Delsarte–Yudin bounds for 13 particles on the sphere S⁵ with the double-Gaussian potential exp(−r²) − 0.25 exp(−0.25r²)

N = 13 classical particles lie on the unit sphere in ℝ⁶, and r is the chord between two. The energy E sums exp(−r²) − 0.25 exp(−0.25r²) over all 78 pairs, and E₀ is its minimum. Particles may coincide.

Bounds are rounded outwards (lower ones down, upper ones up). Gaps and the slack on the trial come from the printed bounds.

Write exp(−r²) − 0.25 exp(−0.25r²) as f(t), with t = x·y = 1 − r²/2. The zonal polynomials of S⁵ are P₁ = t, P₂ = (6t² − 1)/5, P₃ = (8t³ − 3t)/5, P₄ = (80t⁴ − 48t² + 3)/35, P₅ = (24t⁵ − 20t³ + 3t)/7, … By the addition theorem, each structure factor S_k = 1 + (2/13) Σ_pairs P_k(t) is a sum of squares. For h = Σ c_k P_k,
E = 84.5 c₀ − 6.5 h(1) + Σ_pairs (f − h) + 6.5 Σ_(k≥1) c_k S_k,
so E₀ ≥ 84.5 c₀ − 6.5 h(1) if h ≤ f and c₁, c₂, … ≥ 0. Numerically f = 0.0317 + 0.268 P₁ + 0.259 P₂ + 0.131 P₃ + 0.0453 P₄ + 0.0119 P₅ + 0.00252 P₆ + 0.000445 P₇ + (6.74×10⁻⁵) P₈ + … No coefficient with 1 ≤ k ≤ 20 is below −10⁻⁵.

Linear programs find h, and interval arithmetic proves h ≤ f. The dual optimum (uncertified) gives a particle w partners at each contact point t, and its first negative S_k shows the least degree worth trying next.
degree | t (w) with w ≥ 0.01 | f(t) | lower bound | next S_k ≤ −0.002 (k ≤ 14) | seconds
1 | −0.083 (12) | −0.031 | −2.41 | S₂ = −1.3 | 0.07
2 | −1 (1.2), 0.015 (10.8) | −0.074, −0.013 | −1.494 | S₃ = −0.26 | 0.07
3 | −0.865 (1.5), 0.032 (10.5) | −0.074, −0.01 | −1.4110 | – | 0.05

The best of 300 descents has, numerically, 2 kinds of site (8 + 5). Its pairs lie at t = −1 (×4), −0.809 (×5), 0 (×64), 0.309 (×5), where f = −0.07365, −0.07435, −0.01630, 0.07412 (at the unrounded t). Its S_k start 0, 0.031, 0, 2.6, 0.41, 1.1, 0.45, 1.8. Its verified energy gives −1.4110 ≤ E₀ ≤ −1.3388. Random positions average 2.470, so the correlation energy (the amount that the upper bound saves) is 3.809. Relative to the correlation energy, the gap is 28% at degree 1, 4.1% at 2 and 1.9% at 3.

A short certificate is exactly
h = 0.02058 + 0.228 P₁ + 0.1846 P₂ + 0.0515 P₃,
with h ≤ f proved on 10 subintervals. It has h(1) = 0.48468 against f(1) = 0.75, so E₀ ≥ −1.4115. Its slack on the trial is 0.0727. From unrounded values, S₂ supplies 50.9% of that. The table shares out the rest, assigning the trial's pairs to the nearest local minimum of f − h.
t | P₁, P₂, P₃ | f | h | pairs | share of slack
−0.864 | −0.864, 0.696, −0.514 | −0.07440 | −0.07442 | 9 | 4.3%
0.032 | 0.032, −0.199, −0.019 | −0.00980 | −0.00980 | 69 | 44.8%

The same h gives E₀ ≥ 0.01029N² − 0.24234N for every N.
N | lower | upper
11 | −1.421 | −1.281
12 | −1.42632 | −1.41976
13 | −1.4115 | −1.3388
14 | −1.3760 | −1.2913
15 | −1.3199 | −1.2258